Extended Bose–Hubbard model on the edge-centred honeycomb lattice at filling 1

Each site of the infinite edge-centred honeycomb lattice (A sites at the corners of hexagons and B sites on their edges) holds any number of bosons, n = b†b. An A site (2/5 of all) has 3 neighbours, and a B site has 2 neighbours.
H = −Σ_⟨ij⟩ K_ij + ½ Σ_⟨ij⟩ n_i n_j + Σ u_i, with K_ij = b_i†b_j + h.c. and u = (3/2)n(n − 1).
Bound e, the lowest energy per site at mean density ⟨n⟩ = 1.

Bounds and percentage ranges are rounded outwards (lower ends down, upper ends up). Gaps and other percentages come from the printed numbers.

Anderson's bound writes H as a sum of overlapping cluster Hamiltonians h, each at least its lowest level. A chemical potential handles the density: replacing u by v = u − 1.5n shifts e by −1.5. Each h conserves N = Σ n, so small N can be diagonalized (levels at or near the minimum are rounded down, to certified floors). For the tail of large N, h is bounded by a sum of one-site floors, since ±K_ij ≤ n_i + n_j, and n_i n_j ≥ 0.
A bond, from A to B, has h = −K₁₂ + ½n₁n₂ + (1/3)v₁ + ½v₂. On |0, 2⟩, |1, 1⟩, |2, 0⟩ it is [0, −√2, 0; −√2, −3/4, −√2; 0, −√2, 0]. For N = 0…5 the lowest levels are 0, −1.633, −2.4099, −2.35, −1.457, 0.268. For whole n the floor is 0.5n² − 2n ≥ 1.3n − 5.4 on A and 0.75n² − 2.5n ≥ 1.3n − 4.65 on B, so h ≥ 1.3N − 10.05, which is at least −2.25 from N = 6 on. So e ≥ 1.5 + 1.2 × (−2.4099) ≥ −1.392.

For the star of bonds around an A site, let h be u − 0.43n at the centre, plus the mean of 1.5u − 0.645n − 3K + 1.5n n_centre over its 3 neighbours. For N = 0…6 the lowest levels are 0, −2.058, −3.19, −3.7238, −3.7231, −3.172, −2.084, and none is below −0.473 from there to N = 9. For whole n the floor is 1.5n² − 4.93n ≥ 1.75n − 7.36 on the centre and 0.75n² − 1.965n ≥ 1.75n − 4.43 on each of 3 tips, so h ≥ 1.75N − 20.65, which is at least −3.15 from N = 10 on. The stars add up to H with u replaced by u − 0.43n, so e ≥ 0.43 + 0.4 × (−3.7238) ≥ −1.060.

Trial states bound e from above. The best Gutzwiller product of one-site states that was found has probabilities P(0), P(1), … ≈ 0.239, 0.513, 0.216, 0.030, 0.002, <0.001, … with |⟨b⟩| = 0.98 on A, and 0.247, 0.553, 0.182, 0.017, 0.001, <0.001, … with |⟨b⟩| = 0.92 on B. From its unrounded amplitudes, on-site energy 0.809, neighbours' interaction 0.608 and hopping −2.16 give e ≤ −0.743. Products of clusters of 2 and 1 sites, holding 1/3 of the bonds, give −0.785. Those of 4 and 2 sites, holding 7/12 of the bonds, give −0.824.

In the table, a cluster's bonds first have equal weights within a class, each with its share of its ends. Then each u, n, K_ij and n_i n_j gets its own weight. The chemical potential is optimized for every entry. Sectors up to the listed N (lower for a row's smaller clusters) are certified one by one, on symmetric states, which hold the lowest level by Perron–Frobenius. A double star is a bond and every bond that touches it. Gaps from the reweighted bounds to −0.824 are relative to T = 2.17, the size of the hopping energy in the cluster product.
clusters | sites | N ≤ | states in the largest sector | e ≥ (equal) | e ≥ (reweighted) | gap | seconds
bonds | 2 | 24 | 25 | −1.392 | −1.392 | 26% | 0.09
stars | 4, 3 | 12 | 102 | −1.096 | −1.060 | 11% | 0.3
double stars | 5 | 19 | 4840 | −1.033 | −1.002 | 8.2% | 2

Once averaged over the lattice's symmetries, a state has the same ⟨n⟩, ⟨u⟩ and ⟨K⟩ throughout each class, and reweighting exploits that. The optimum of the equally weighted double stars has these uncertified averages:
part | averages | its best share of the class's u or K
α: 1 B site of degree 2 | ⟨n⟩ = 0.96, ⟨u⟩ = 0.65 | 0.70
β: 1 A site of degree 3 | ⟨n⟩ = 1.06, ⟨u⟩ = 0.94 | 0.97
γ: 2 B sites of degree 1 | ⟨n⟩ = 0.96, ⟨u⟩ = 0.56 | 0.30
δ: 1 A site of degree 1 | ⟨n⟩ = 1.06, ⟨u⟩ = 0.76 | 0.03
1 bond α–β | ⟨K⟩ = 1.79 | 0.49
2 bonds β–γ | ⟨K⟩ = 1.89 | 0.30
1 bond α–δ | ⟨K⟩ = 1.92 | 0.21
After reweighting, ⟨u⟩ = 0.62 on B sites, ⟨u⟩ = 0.90 to 0.91 on A sites and ⟨K⟩ = 1.87 on bonds. Leaving the weights of n, of u or of the bonds unoptimized gives −1.004, −1.022 or −1.024. With all weights free, also making equivalent sites agree on every P(n) up to n = 4 adds nothing visible. Thus −1.002 ≤ e ≤ −0.824, and the Gutzwiller bound is too high by 3.7% to 12% of T.

With the hopping scaled by s, using reweighted double stars:
s | e ≥ | Gutzwiller e ≤ | its largest |⟨b⟩|
1/4 | 0.458 | 0.584 | 0.56
1/2 | 0.057 | 0.253 | 0.86
3/4 | −0.453 | −0.219 | 0.93
5/4 | −1.572 | −1.294 | 1.00
3/2 | −2.152 | −1.860 | 1.02
2 | −3.333 | −3.020 | 1.05
As e is concave in s, the true hopping energy at s = 1 is at least (−3.333 + 0.824)/1 = −2.509 and at most (−0.824 − 0.057)/0.5 = −1.762.